The 0–0 Franck–Condon factor for ²⁴Mg¹⁴N → ²⁴Mg¹⁴N⁺

In the photoionization of ²⁴Mg¹⁴N, each electronic state has a vibrational Hamiltonian H = −B d²/dρ² + V on ρ = r/rₑ > 0, where r is the bond length and z = 1 − 1/ρ. In cm⁻¹, for the reduced mass 8.8413 u, without rotation or electron spin:

²⁴Mg¹⁴N (⁴Σ⁻): rₑ = 2.087 Å, B = 0.4378, V = 119400z² − 208000z³ − 132000z⁴ − 150000z⁵ + 2200000z⁶, fitted to B3LYP/def2-TZVPP energies from 1.83 to 2.63 Å.
²⁴Mg¹⁴N⁺ (³Σ⁻): rₑ = 2.035 Å, B = 0.4604, V = 138600z² − 227000z³ − 165000z⁴ − 145000z⁵ + 2500000z⁶, fitted to B3LYP/def2-TZVPP energies from 1.77 to 2.58 Å.

Outside those ranges each V is only made to keep a single well. These rounded numbers define the problem. Use energy bounds to enclose q, the squared overlap in r of the two exact ground states. All claims are about this model, not about experiment.

Bounds, including any figure marked "at least", are rounded outwards (lower ones down, upper ones up), with Eckart's ε − L and α rounded up, and β − L down. Percentages, ratios and ⟨V⟩ (as ε less the kinetic energy) come from the printed numbers, but ε − L for several functions does not.

If a trial state has energy ε, and L ≤ E₀ and ε < β ≤ E₁, then Eckart's inequality limits its angle α from the ground state: sin²α ≤ (ε − L)/(β − L), in radians. A better L is Temple's, ε − σ²/(β − ε), where σ² is the energy variance. Kratzer's potential D(z − η)² supplies a first L, and β, through its levels D(1 − η)²(1 − g/n²), with g = D/B and n = v + ½ + √(g + ¼).

For ²⁴Mg¹⁴N, V ≥ 56920z² (g = 130010) gives L = 157.6, and V ≥ 56900z² gives β = 470.6. The state ρ^518.3 exp(−516ρ) has kinetic energy 0.4378·516²/1035.6 = 112.560 and ⟨V⟩ ≈ 114.377, so ε ≤ 226.937. Then sin²α ≤ 69.4/313.0, and α ≤ 0.491. Its energy variance is 236.7, so Temple's bound is L = 225.965, which gives sin²α ≤ 0.972/244.6 and α ≤ 0.0631. On a grid, uncertified, α = 0.012.

For ²⁴Mg¹⁴N⁺, V ≥ 70050z² (g = 152150) gives L = 179.3, and V ≥ 70000z² gives β = 535.5. The state ρ^545.24 exp(−543ρ) has kinetic energy 0.4604·543²/1089.48 = 124.599 and ⟨V⟩ ≈ 126.313, so ε ≤ 250.912. Then sin²α ≤ 71.7/356.2, and α ≤ 0.466. Its energy variance is 241.0, so Temple's bound is L = 250.064, which gives sin²α ≤ 0.848/285.4 and α ≤ 0.0546. On a grid, uncertified, α = 0.011.

In r the trial states decay as exp(−247.24485r) and exp(−266.83047r), and peak at 2.0963 and 2.0434 Å. With I(n, k) = Γ(n)/kⁿ their overlap is

I(1064.54, 514.07532)/√(I(1037.6, 494.4897)·I(1091.48, 533.66094)) ≈ 0.9163 ≈ cos 0.4119.

Angles between states obey the triangle inequality, so with Temple's bounds the exact states are 0.4119 ± 0.1177 apart, and 0.74 ≤ q ≤ 0.92. The table's later rows mix in neighbouring powers of ρ, equally on both sides, and θ is the angle between the two trial states.

functions | L from | ε − L of ²⁴Mg¹⁴N | α of ²⁴Mg¹⁴N | ε − L of ²⁴Mg¹⁴N⁺ | α of ²⁴Mg¹⁴N⁺ | θ | q | width/0.84048 | time
1 | Kratzer | 69.4 | 0.491 | 71.7 | 0.466 | 0.4119 | [0.04, 1.00] | 114% | –
1 | Temple | 0.972 | 0.0631 | 0.848 | 0.0546 | 0.4119 | [0.74, 0.92] | 21% | 9 ms
3 | Temple | 0.961 | 0.0628 | 0.842 | 0.0544 | 0.4127 | [0.74, 0.92] | 21% | 9 ms
5 | Temple | 0.00213 | 0.00296 | 0.00156 | 0.00235 | 0.411142 | [0.8363, 0.8442] | 0.94% | 10 ms
7 | Temple | 0.000163 | 0.000818 | 0.000113 | 0.000631 | 0.411134 | [0.8392, 0.8414] | 0.26% | 20 ms
9 | Temple | 6.01×10⁻⁶ | 0.000158 | 3.56×10⁻⁶ | 0.000112 | 0.4111333 | [0.84008, 0.84048] | 0.048% | 30 ms

Three functions gain almost nothing over one. From 1 to 9 functions the sum of Temple's two gaps shrinks 190000-fold, but that of the angles, which go as their square roots, only 440-fold. In the last row ²⁴Mg¹⁴N contributes 59% of the total. Harmonic states exp(−a(r − rₑ)²/2), with a₁ = 119.900 and a₂ = 132.491 Å⁻² and centres 0.052 Å apart, would give q = [2√(a₁a₂)/(a₁ + a₂)]·exp(−0.052²a₁a₂/(a₁ + a₂)) ≈ 0.84245, too high by at least 0.0019. Since q > ½, no other level of ²⁴Mg¹⁴N⁺ can take a larger share than v = 0. The nine functions put the zero-point energies in [226.76256, 226.76257] and [250.75071, 250.75073], so it changes by an amount in [23.98814, 23.98817] cm⁻¹.

Gaps and ratios use the printed bounds unless stated. Intermediate decimals and uncertified values are each rounded from full precision.